Covering a molecule with small reduced density matrices: 7 electrons in 8 orbitals of SCl at 3.85 Å

SCl, with its nuclei 3.85 Å apart along z. We keep 7 electrons in 8 localized ROHF/cc-pVDZ orbitals of the doublet, and freeze the other 26. Filled in the mean field: 1 = py(Cl), 2 = px(Cl), 3 = σ(S–Cl). Half filled: 4 = py(S). Empty: 5 = σ*(S–Cl), 6 = outer py(Cl), 7 = outer px(Cl), 8 = outer dxy(Cl). Outer orbitals lie beyond the valence shells.

H = Σ h_pq E_pq + ½ Σ (pq|rs)(E_pq E_rs − δ_qr E_ps), where E_pq = a_p†a_q + b_p†b_q, and a and b annihilate up and down electrons. Our bounds are for this finite model, defined by these rounded integrals, with h_pq = h_qp, (pq|rs) = (qp|rs) = (rs|pq) and all others zero. Repulsion integrals under 3 were replaced by their mean field. All energies are in millihartree.
h11 = −2670, h22 = −2670, h33 = −2271, h44 = −1544, h55 = −1981, h66 = −1533, h77 = −1532, h88 = −1756, h14 = 10, h16 = 413, h27 = 414, h35 = 519, h46 = −11
(11|11) = 527, (11|22) = 469, (11|33) = 344, (11|44) = 133, (11|55) = 262, (11|66) = 440, (11|77) = 401, (11|88) = 531, (22|22) = 527, (22|33) = 344, (22|44) = 133, (22|55) = 262, (22|66) = 400, (22|77) = 441, (22|88) = 531, (33|33) = 336, (33|44) = 240, (33|55) = 309, (33|66) = 302, (33|77) = 302, (33|88) = 352, (44|44) = 494, (44|55) = 329, (44|66) = 133, (44|77) = 132, (44|88) = 133, (55|55) = 339, (55|66) = 236, (55|77) = 235, (55|88) = 267, (66|66) = 395, (66|77) = 358, (66|88) = 437, (77|77) = 396, (77|88) = 438, (88|88) = 596
(12|12) = 29, (13|13) = 18, (15|15) = 11, (16|16) = 80, (17|17) = 10, (18|18) = 90, (23|23) = 18, (25|25) = 11, (26|26) = 10, (27|27) = 80, (28|28) = 90, (34|34) = 9, (35|35) = 155, (36|36) = 8, (37|37) = 7, (38|38) = 8, (45|45) = 18, (56|56) = 4, (57|57) = 4, (58|58) = 5, (67|67) = 19, (68|68) = 22, (78|78) = 22
(11|14) = −5, (11|16) = −112, (11|27) = −98, (11|35) = −155, (11|46) = 3, (22|14) = −4, (22|16) = −98, (22|27) = −112, (22|35) = −155, (22|46) = 3, (33|16) = −57, (33|27) = −57, (33|35) = −57, (44|14) = 3, (44|35) = 135, (44|46) = −8, (55|16) = −37, (55|27) = −38, (55|35) = 33, (55|46) = −3, (66|14) = −4, (66|16) = −79, (66|27) = −74, (66|35) = −123, (77|14) = −3, (77|16) = −74, (77|27) = −79, (77|35) = −124, (88|14) = −5, (88|16) = −118, (88|27) = −118, (88|35) = −162, (88|46) = 3
(12|17) = −7, (12|26) = −7, (12|67) = 20, (13|15) = −14, (13|28) = 3, (13|36) = −3, (13|56) = 3, (14|35) = 3, (15|36) = 3, (15|56) = −3, (16|27) = 60, (16|35) = 46, (17|26) = 10, (18|23) = 3, (18|37) = 7, (18|57) = −4, (18|68) = −32, (23|25) = −14, (23|37) = −3, (23|57) = 3, (25|37) = 3, (25|57) = −3, (27|35) = 46, (28|36) = 7, (28|56) = −4, (28|78) = −33, (34|45) = 13, (35|46) = −4, (36|56) = −5, (36|78) = −3, (37|57) = −5, (37|68) = −3, (38|58) = −6

We want to raise a lower bound on the energy E of the lowest doublet by treating small clusters of orbitals exactly. Which clusters should they be, and how much does it matter that they agree where they overlap? The variational 2-RDM (two-electron reduced density matrix) lower bound, or bootstrap, is a semidefinite program. Its unknowns are the one- and two-body moments (expectation values), and it minimizes ⟨H⟩ under conditions that the true state meets. The moments that it finds, the minimizer, need not be those of any state. They can be taken real, and averaged over spin rotations and the changes of orbitals' signs that leave H unchanged. For an open shell, averaging over rotations makes the program smaller but the bound weaker. We start with the sum rules ⟨N⟩ = 7, ⟨E_pq N⟩ = 7⟨E_pq⟩ and ⟨S²⟩ = ¾, and with ⟨O†O⟩ ≥ 0 for every O that removes two electrons (the P condition), adds two (Q) or moves one (G). At each step we try several further conditions, and keep the cheapest that gains at least nine tenths as much as the best.

For orbital 1, say, α1 = a1†a1, β1 = b1†b1, α1′ = 1 − α1, n1 = E11, m1 = 2 − n1, q1 = n1 − 1, S1 is its spin, and s1 and d1 project on single and double occupation. A configuration lists the number of electrons in each orbital. The upper bound comes from a truncated configuration-interaction (CI) trial state, here multireference CISD (up to two electrons moved from 22210000, 22111000 or 22012000), at −10033.487. Its main configurations, with their weights rounded down, are 22210000 43.4%, 22111000 28.3%, 22012000 27.0%, 11210110 0.11%, 11012110 0.07%, 20210002 0.07%. We build several such states with the help of full CI, which is affordable here, and pick one with a small error. Full CI also guides the search, by showing how much is left to gain. Numbers are computed in floating point unless they are called proved. Proved bounds are rounded outwards. Unproved energies and gains can be off by 1 in their last digit, as we round them so that they add up. Working uses the printed numbers, an expectation value given without working uses the unrounded moments, and a 0 may be a small number rounded.

Step 1. P, Q and G give −10037.060, which leaves a gap of 3.573. We show a few of the moments, rounded, in units of 10⁻⁴. We mostly pick ones that differ a lot from the trial state's, or that a test below depends on.
moment | meaning | trial state | minimizer
s4 | py(S) singly occupied | 10000 | 9970
s5 | σ*(S–Cl) singly occupied | 2869 | 1130
q3q4 | excess electrons in σ(S–Cl) times excess electrons in py(S) | 0 | 420
S3·S4 | spin correlation of σ(S–Cl) and py(S) | −2123 | −1020
E43² | a pair from σ(S–Cl) to py(S) | 0 | −4
E53² | a pair from σ(S–Cl) to σ*(S–Cl) | −6933 | −8374
E61² | a pair from py(Cl) to outer py(Cl) | −790 | −1007
Against the trial state, the minimizer changes the terms of H that move no electrons by +24.81. Among the others, it saves most on moving a pair from σ(S–Cl) to σ*(S–Cl) (−22.34).

Erdahl's T1 condition is ⟨O†O + OO†⟩ ≥ 0 for any sum O of products of three annihilators. The three-body terms cancel. T2 is like T1, but for products of a creator followed by two annihilators. The negative eigenvalues of the whole T1 matrix, over spin orbitals, add up to −3032 in those units, with most weight on products of the orbitals 345 (23%), 445 (14%), 237 (7%) and 136 (7%). Those of T2 add up to −13111, led by 5†45 (12%), 5†35 (11%), 3†35 (8%) and 3†34 (7%).

To find the numbered tests, we scan thousands of simple inequalities at the minimizer, and pick a few that it breaks, favouring short ones with a large estimated gain.

(1) An orbital that is empty or doubly occupied acts as a spin ½ (Anderson's pseudospin), which adding a pair flips. W = ¼[(n3 − 1)(n4 − 1) − (E34² + E43²)] is a product of the pseudospins of σ(S–Cl) and py(S). It is ¼ or −¾ if neither is singly occupied, and otherwise 0. So W ≤ ¼(1 − s4).
⟨¼(1 − s4) − W⟩ = ⟨¼ − ¼ s4 − ¼ q3q4 + ½ E43²⟩ = 2500 − ¼(9970) − ¼(420) + ½(−4) = −99.5, which is impossible. The trial state gives 0.

(2) X = α4 + β4 − α3 takes integer values, so X(X − 1) ≥ 0.
⟨½X(X − 1)⟩ = ⟨α3 − α3α4 − α3β4 + α4β4⟩ = 6146 − 2831 − 3511 + 0 = −196, which is impossible. The trial state gives 0.1.

We can ask that a few orbitals have a positive reduced density matrix, with only the electron numbers and spins that the other orbitals can complete. Its higher moments are new unknowns, shared with any other condition on those orbitals.
A condition's cost is its number of Lagrange multipliers: one for an equation or inequality, and r(r + 1)/2 for each spin block with r rows, which makes 6304 for P, Q and G. Its least eigenvalue is that of its matrix at the current minimizer, in the moments' units, with a row for each distinct product of operators. Its gain is the rise in the bound when we add it and solve again. A density matrix has a row for each allowed state. Higher moments are chosen to make the least eigenvalue as large as possible, even where kept conditions share them.
We rank the small sets of orbitals by an estimate of their gain, and try the leading ones and a few others. Once we have kept two sets of four orbitals, we rank only sets of three, and try a set of four only if a test points to it or it was a runner-up in the last step.
condition | cost | least eigenvalue | gain
density matrix of {3,4} | 15 | −50 | 0.184
density matrix of {1,3,4} | 105 | −14 | 0.284
density matrix of {1,6,7} | 105 | −0.25 | 0.014
density matrix of {2,3,4} | 105 | −12 | 0.192
density matrix of {3,4,5} | 105 | −42 | 0.440
density matrix of {1,3,4,5} | 944 | −11 | 0.713
density matrix of {3,4,5,6} | 944 | −11 | 0.583
We keep the density matrix of {1,3,4,5}, and the gap falls to 2.860.

T2′ extends T2 by letting each of its two squares add its own single annihilators, on any of the same orbitals, to O. Braces limit O to some orbitals. Doublet or quartet limits O to that spin. An independent density matrix keeps its higher moments to itself, which matters only if it has two or more orbitals in common with another. Three-positivity is ⟨O†O⟩ ≥ 0 for every O with terms of degree one and three, with the three-body moments as new unknowns.
How much of that density matrix was needed? Each of these follows from it, and is tried in its place.
condition | cost | least eigenvalue | gain | part of its gain
T1 on {1,3,4,5} | 220 | −347 | 0.551 | 77%
quartet T2 on {1,3,4,5} | 300 | −334 | 0.071 | 10%
density matrices of {1,3,4}, {1,3,5}, {1,4,5} and {3,4,5} | 420 | −42 | 0.675 | 95%
independent density matrices of {1,3,4}, {1,3,5}, {1,4,5} and {3,4,5} | 420 | – | 0.660 | 93%
T2′ on {1,3,4,5} | 2928 | −672 | 0.618 | 87%
T1 on {1,3,4,5} plus T2′ on {1,3,4,5} | 3148 | – | 0.627 | 88%
three-positivity on {1,3,4,5} | 5732 | −435 | 0.704 | 99%

Step 2.
moment | meaning | trial state | minimizer
m2n8 | holes in px(Cl) times electrons in outer dxy(Cl) | 72 | 154
n7n8 | electrons in outer px(Cl) times electrons in outer dxy(Cl) | 0 | 57
S1·S4 | spin correlation of py(Cl) and py(S) | 1 | −36
S2·S4 | spin correlation of px(Cl) and py(S) | 1 | 31
E61² | a pair from py(Cl) to outer py(Cl) | −790 | −999

(3) X = α1′ + β2′ − α8 takes integer values, so X(X − 1) ≥ 0.
⟨½X(X − 1)⟩ = ⟨α8 + α1′β2′ − α1′α8 − β2′α8⟩ = 41 + 26 − 38 − 39 = −10, which is impossible. The trial state gives 8.8.

(4) W = ¼[(n7 − 1)(n8 − 1) + (E78² + E87²)] is a product of the pseudospins of outer px(Cl) and outer dxy(Cl). It is ¼ or −¾ if neither is singly occupied, and otherwise 0. So W ≤ ¼(1 − s7).
⟨¼(1 − s7) − W⟩ = ⟨¼ n8 + ½ d7 − ¼ n7n8 − ½ E87²⟩ = ¼(82) + ½(26) − ¼(57) − ½(48) = −4.75, which is impossible. The trial state gives 7.2.

condition | cost | least eigenvalue | gain if independent | gain
density matrix of {7,8} | 15 | −2.4 | – | 0.011
density matrix of {1,2,5} | 105 | 1.2 | 0.000 | 0.000
density matrix of {1,2,8} | 105 | −1.4 | – | 1.030
density matrix of {1,7,8} | 105 | −1.9 | – | 0.091
density matrix of {6,7,8} | 105 | −1.0 | – | 0.045
density matrix of {1,2,7,8} | 944 | −0.56 | – | 1.112
density matrix of {1,3,7,8} | 944 | −0.54 | 0.287 | 0.287
We keep the density matrix of {1,2,8}, and the gap falls to 1.830.

Step 3.
moment | meaning | trial state | minimizer
d8 | outer dxy(Cl) doubly occupied | 36 | 39
S1·S4 | spin correlation of py(Cl) and py(S) | 1 | −40
S2·S5 | spin correlation of px(Cl) and σ*(S–Cl) | 0 | −34
S3·S8 | spin correlation of σ(S–Cl) and outer dxy(Cl) | 0 | 9
E53 | an electron from σ(S–Cl) to σ*(S–Cl) | 442 | 423

The negative eigenvalues of T1 add up to −587, led by 237 (8%), 257 (7%), 136 (7%) and 445 (5%). Those of T2 add up to −2639, led by 2†25 (4%), 2†23 (3%), 6†36 (3%) and 6†56 (3%).

(5) This tests the amplitude for moving an electron from σ(S–Cl) to σ*(S–Cl) with the T2 operators u = b8†b3a8 and v = b8†b5a8, writing (u,v) for ⟨u†v + vu†⟩.
(u,u) = ⟨β3α8β8′ + β3′α8′β8⟩ = ⟨β8 + β3α8 − β3β8 − α8β8⟩ = 39 + 22 − 28 − 39 = −6, which is already impossible
(v,v) = ⟨β5α8β8′ + β5′α8′β8⟩ = ⟨β8 + β5α8 − β5β8 − α8β8⟩ = 39 + 14 − 14 − 39 = 0
(u,v) = ⟨b5†b3α8 − b5†b3β8⟩ = 8 − 3 = 5
For O = 3u − 2v, (O,O) = 9(−6) + 4(0) − 12(5) = −114, which is impossible. The trial state gives 5.

condition | cost | least eigenvalue | gain if independent | gain
density matrix of {2,6,7} | 105 | −0.25 | – | 0.056
density matrix of {3,4,6} | 105 | −1.5 | 0.056 | 0.058
density matrix of {3,4,7} | 105 | −0.56 | 0.001 | 0.001
density matrix of {3,5,8} | 105 | −1.7 | 0.061 | 0.062
density matrix of {1,2,6,7} | 944 | −0.13 | 0.427 | 0.441
density matrix of {1,2,7,8} | 944 | −0.05 | 0.082 | 0.082
density matrix of {1,3,7,8} | 944 | −0.30 | 0.014 | 0.016
density matrix of {3,4,5,6} | 944 | −0.80 | 0.135 | 0.138
The last addition has cut the gain of the density matrix of {1,2,7,8} from 1.112 to 0.082. We keep the density matrix of {1,2,6,7}, and the gap falls to 1.389.

Step 4.
moment | meaning | trial state | minimizer
S1·S4 | spin correlation of py(Cl) and py(S) | 1 | −40
S2·S5 | spin correlation of px(Cl) and σ*(S–Cl) | 0 | −21
S3·S8 | spin correlation of σ(S–Cl) and outer dxy(Cl) | 0 | 12
E53 | an electron from σ(S–Cl) to σ*(S–Cl) | 442 | 441
E83E58 | electrons from σ(S–Cl) to outer dxy(Cl) and from outer dxy(Cl) to σ*(S–Cl) | −2 | 11
Against the trial state, the minimizer changes the terms of H that move no electrons by +2.32. Among the others, it saves most on moving an electron from σ(S–Cl) to σ*(S–Cl) (−0.98), then two electrons from py(Cl) and σ(S–Cl) to σ*(S–Cl) and outer py(Cl) (−0.89), then two electrons from py(Cl) and px(Cl) to outer py(Cl) and outer px(Cl) (−0.70).

(6) This tests the amplitude for moving an electron from σ(S–Cl) to σ*(S–Cl) with the T2 operators u = b8†b3a8, v = b8†b5a8 and w = α8a5.
(u,u) = ⟨β3α8β8′ + β3′α8′β8⟩ = ⟨β8 + β3α8 − β3β8 − α8β8⟩ = 39 + 20 − 28 − 38 = −7, which is already impossible
(v,v) = ⟨β5α8β8′ + β5′α8′β8⟩ = ⟨β8 + β5α8 − β5β8 − α8β8⟩ = 39 + 15 − 17 − 38 = −1, which is already impossible
(w,w) = ⟨α5α8 + α5′α8⟩ = ⟨α8⟩ = 39
(u,v) = ⟨b5†b3α8 − b5†b3β8⟩ = 6 − 0 = 6
(u,w) = ⟨−a5†b8†b3a8⟩ = −6
(v,w) = ⟨−a5†b8†b5a8⟩ = 1
For O = 5u − 3v + w, (O,O) = 25(−7) + 9(−1) + 39 − 30(6) + 10(−6) − 6(1) = −391, which is impossible. The trial state gives 49.

condition | cost | least eigenvalue | gain if independent | gain
density matrix of {2,7,8} | 105 | 0.02 | 0.000 | 0.000
density matrix of {3,4,6} | 105 | −1.1 | 0.034 | 0.035
density matrix of {3,5,8} | 105 | −2.1 | 0.058 | 0.059
density matrix of {4,5,6} | 105 | −1.7 | 0.058 | 0.059
density matrix of {3,4,5,6} | 944 | −0.82 | 0.133 | 0.136
We keep the density matrix of {3,4,5,6}, and the gap falls to 1.253.

In one more step we solve with 5 conditions, but the one that we would keep narrows the gap by only 5%. We stop without it.

These four additions cost 2937. Leaving out each addition in turn would lose 0.249, 0.833, 0.439 and 0.136. For comparison, P, Q and G would leave 2.077 with all of T1 at a cost of 15792, or 0.586 with all of T2′ at a cost of 164856.

For the member of the multiplet with Sz = S, which S₊ annihilates, instead of the average over rotations, P, Q and G alone would cost 18200 and leave an energy gap of 2.886.

For the conditions that we kept, the Lagrange multipliers write H as a constant plus terms with nonnegative expectation values (a sum-of-squares certificate, too long to print). Rounding them and the trial state, checking in exact arithmetic and rounding the result outwards proves −10034.741 ≤ E ≤ −10033.487.
Evaluating the certificate in the trial state shows where the remaining gap is, rounded so as to add up: 0.120 in P, 0.294 in Q, 0.589 in G, 0.049 in the density matrix of {1,3,4,5}, 0.059 in the density matrix of {1,2,8}, 0.109 in the density matrix of {1,2,6,7} and 0.033 in the density matrix of {3,4,5,6}. Full CI gives −10033.688, so 0.201 of the gap is the trial state's own error.